Closed-walk bounds for the Kitaev model on a modulated honeycomb lattice, K = (3, 3, 2, 1)

Spins 1/2, with their three Pauli matrices Γ, sit on an infinite honeycomb lattice with a periodic pattern of couplings. Its 2D cell has eight sites (A1 to A4, B1 to B4), and B2(−1,0) is B2 shifted by (−1,0) cells. Each cell's twelve bonds form four symmetry classes:
class 1, K₁ = 3: A1–A2, A3–A4 (making dimers)
class 2, K₂ = 3: B1–B2, B1–B2(−1,0), B3–B4, B3–B4(−1,0) (making chains)
class 3, K₃ = 2: A1–A2(1,0), A3–A4(1,0) (making dimers)
class 4, K₄ = 1: A1–B1, A2–B3, A3–B2, A4–B4(0,−1) (making dimers)
A site uses a different Γ for each of its bonds in H = Σ K ΓᵢΓⱼ. Bound the ground-state energy per site, e, without assuming a flux sector.

Bounds are rounded outwards (lower ones down, upper ones up). Gaps come from the printed bounds.

Kitaev's mapping turns H into free Majorana fermions with conserved bond signs uᵢⱼ = −uⱼᵢ = ±1. For the best signs, e = −⟨|ε|⟩/2, averaged over the eigenvalues ε of Mᵢⱼ = iKuᵢⱼ. Row sums show |ε| ≤ 7. The moments μₙ = ⟨εⁿ⟩ count closed walks, and odd loops cancel against their reverses. Let w₁, w₂, w₃, w₄, w₅ be the mean product of iu around these loops, from −1 (π flux) to 1:
w₁: A1–A2–B3–B4–B3(1,0)–A2(1,0), four hexagons a cell
w₂: A1–A2–B3–B4–B3(1,0)–B4(1,0)–B3(2,0)–A2(2,0)–A1(1,0)–A2(1,0), four decagons a cell
w₃: A1–A2–B3–B4–B3(1,0)–A2(1,0)–A1(1,0)–B1(1,0)–B2–B1, two decagons a cell
w₄: A1–B1–B2(−1,0)–A3(−1,0)–A4–A3–B2–B1(1,0)–A1(1,0)–A2(1,0), four decagons a cell
w₅: A1–B1–B2–B1(1,0)–A1(1,0)–A2(2,0)–B3(2,0)–B4(1,0)–B3(1,0)–A2(1,0), two decagons a cell
With ΣK² = 14 at A1 and 19 at B1,
  μ₂ = 33/2
  μ₄ = 853/2
  μ₆ = 12816 + 324w₁
  μ₈ = 833069/2 + 28512w₁
  μ₁₀ = 28414263/2 + 1716660w₁ + 29160w₂ + 3645w₃ + 3240w₄ + 1620w₅

Cauchy–Schwarz gives e ≥ −√μ₂/2 ≥ −2.0311. An even polynomial that touches t = |ε| from above at 3 and 6 uses more:
  32076 + 6075t² − 108t⁴ + t⁶ − 26244t = (t − 3)²(t − 6)²(99 + 18t + t²) ≥ 0.
Averaging gives 26244⟨|ε|⟩ ≤ 198135/2 + 324w₁, which is at most 198783/2, at w₁ = 1. So e ≥ −22087/11664 > −1.8937.

For a trial sector, take u = 1 along each bond as listed, but −1 on B1–B2, B3–B4(−1,0), A1–A2(1,0) and A3–A4(1,0), repeated in every cell. Then w₁ = 1, w₂ = 1, w₃ = 1, w₄ = 1 and w₅ = 1, and this sector has μ₄ = 853/2 and μ₆ = 13140. Hölder's inequality gives e ≤ −√(μ₂³/μ₄)/2 ≤ −1.6226, and polynomials under |ε| of degree 8, 12, 16 and 60 give −1.7696, −1.8106, −1.8266 and −1.8458. An uncertified band sum is −1.8468.

Any even polynomial above |ε| on [0, 7] bounds e from below once every loop is given its worst flux. A linear program picks one of each degree, and Sturm's theorem checks it. The last two columns describe the uncertified optimum, and like the gap they use the loop relations.
degree | loop types | e ≥ | with loop relations | relative gap to −1.8458 | touches at t | w₁, w₂, w₃, w₄
2 | 0 | −2.0311 | −2.0311 | 10% | 4.1 | –
4 | 0 | −1.9418 | −1.9418 | 5.2% | 3.4, 7.0 | –
6 | 1 | −1.8899 | −1.8899 | 2.4% | 2.6, 5.7 | 1
8 | 1 | −1.8764 | −1.8764 | 1.7% | 2.3, 5.2, 7.0 | 1
10 | 5 | −1.8628 | −1.8628 | 0.92% | 1.9, 4.4, 6.2 | 1, 1, 1, 1
12 | 7 | −1.8597 | −1.8595 | 0.74% | 1.7, 4.1, 6.0, 7.0 | 1, 1, 1, 1
14 | 24 | −1.8558 | −1.8554 | 0.52% | 1.5, 3.6, 5.2, 6.3 | 1, 1, 1, 1
16 | 45 | −1.8547 | −1.8539 | 0.44% | 1.4, 3.4, 4.9, 6.2, 7.0 | 1, 1, 1, 1
18 | 147 | −1.8533 | −1.8518 | 0.33% | 1.2, 3.0, 4.5, 5.8, 6.4 | 1, 1, 1, 1
Two loops of type 1 merge into one of type 5, whose sign is their product. That relation requires 2w₁ − w₅ ≤ 1. Without the relations, the optimum at degree 14 has w₁ = 1 and w₅ = −1, which makes the left side 3.

The best lower bound is the table's entry for degree 18 with loop relations, from a separate polynomial that isn't printed. So −1.8518 ≤ e ≤ −1.8458. At degree 18 with the loop relations, w₁ ≤ 0.34 would force e ≥ −1.8457, so over 67% of those hexagons have zero flux; and w₂ ≤ 0.16 would force e ≥ −1.8457, so over 58% of those decagons have zero flux; and w₃ ≤ −0.2 would force e ≥ −1.8457, so over 40% of those decagons have zero flux. The 0.006 between the bounds is too wide for this energy argument to fix the sign of w₃. Only w₁, w₂ and w₃ were tested in this way.